A spin glass with local fields on the triangular lattice, repeating every 9 sites

The infinite triangular lattice consists of the integer points (x, y), with metric R² = x² + xy + y². Spins σ = ±1 have H = −Σ J σσ′ − Σ η σ, with bonds on the pairs at R² = 1. The couplings have periods (3,0) and (0,3). Counting x from 0 along each row, the rows y = 0 to 2 of a cell are abc, def, ghi. Two letters name a bond, which may cross into the next cell. Unless listed, J = 1 and η = 0.

Sample 1: J = −1 on cg, df, ef; η = −1 on h; η = 1 on e; η = −2 on g; η = 2 on f.
Sample 2: J = −1 on ac, ag, bh, bi, di, fh, gh; η = 1 on e; η = −2 on a, c, h.
Sample 3: J = −1 on ab, ac, ag, bh, bi, cf, ci, eg; η = −1 on b, d, g; η = 1 on h; η = 2 on a.
Sample 4: J = −1 on af, ce, ef, gh, hi; η = 1 on b, e.

Bound each sample's ground-state energy per cell, E₀, over all configurations of the infinite lattice.

Per cell, E = −S + 2W, where S is the sum of the strengths |J| and |η|, and W is that sum over the broken (positive) terms. A loop with a negative product of J, or a path [a…b] with a negative product of J and its two end fields, must break one of these terms. If such loops and paths are weighted so that those through each term add to at most its strength, their total weight is at most W. Those tried here repeat no letter, paths have at most 6 terms, and loops must close in the infinite lattice.

Sample 1 has S = 33. Its shortest candidates have 3 terms ([ef], [eg], [eh], [fh], acg, adf, cef, cgi, dfi, efh), and the best weights give W ≥ 5. Breaking cg, df, ef, e, h in every cell (a single letter is a field) would pay for these, but gives [fig] no break. Allowing up to 4 terms (32 candidates) gives 6.
The certificate puts weight 1 on cgi, cef, dfi, [eg], [fh], [fag]. So E₀ ≥ −33 + 2·6 = −21.
Setting σ = +1 on the whole cell breaks cg, df, ef, g, h, so W = 6 and E₀ = −21. The shortest loops and paths proved 83% of W. A ground state can break terms with spare strength only at zero density, and here these are ab, ac, ad, ah, bc, bd, be, bh, bi, de, dg, eh, gh, hi.

Sample 2 has S = 34. Its shortest candidates have 3 terms ([ac], [ce], [eh], abh, acf, bci, dfi, dgi, efh, egh, fhi), and the best weights give W ≥ 7. Breaking ab, ac, bc, ce, di, eh, hi in every cell would pay for these, but gives adbh no break. Allowing up to 4 terms (41 candidates) gives 8.
The certificate puts weight 1 on abh, acf, bci, dgi, egh, fhi, [ce], [agc]. So E₀ ≥ −34 + 2·8 = −18.
Setting σ = −1 on the whole cell breaks ac, ag, bh, bi, di, fh, gh, e, so W = 8 and E₀ = −18. The shortest loops and paths proved 88% of W. Strength is spare on ad, bd, be, de, df, ef, a, h.

Sample 3 has S = 33. Its shortest candidates have 3 terms ([ad], [gh], abd, agh, cef, cgi, deg, egh), and the best weights give W ≥ 5. Breaking ad, ce, cg, de, gh in every cell would pay for these, but gives abdf no break. Allowing up to 4 terms (41 candidates) gives 7.
The certificate puts weight 1 on agh, cgi, cef, deg, [ad], abdf, [beh]. So E₀ ≥ −33 + 2·7 = −19.
Setting σ = −1 only on b, c, g breaks bd, be, ce, dg, gh, gi, d, so W = 7 and E₀ = −19. The shortest loops and paths proved 71% of W. Strength is spare on ac, bc, bh, bi, di, fh, fi, hi, a, g.

Sample 4 has S = 29. Its shortest candidates have 3 terms (acf, adf, agh, bce, bhi, efh, egh, fhi), and the best weights give W ≥ 5.
The certificate puts weight 1 on adf, agh, bhi, bce, efh. So E₀ ≥ −29 + 2·5 = −19.
Setting σ = +1 on the whole cell breaks af, ce, ef, gh, hi, so W = 5 and E₀ = −19. Strength is spare on ab, ac, bd, cf, cg, ci, de, dg, di, eg, fi, gi, b, e.

All this took 0.08 s.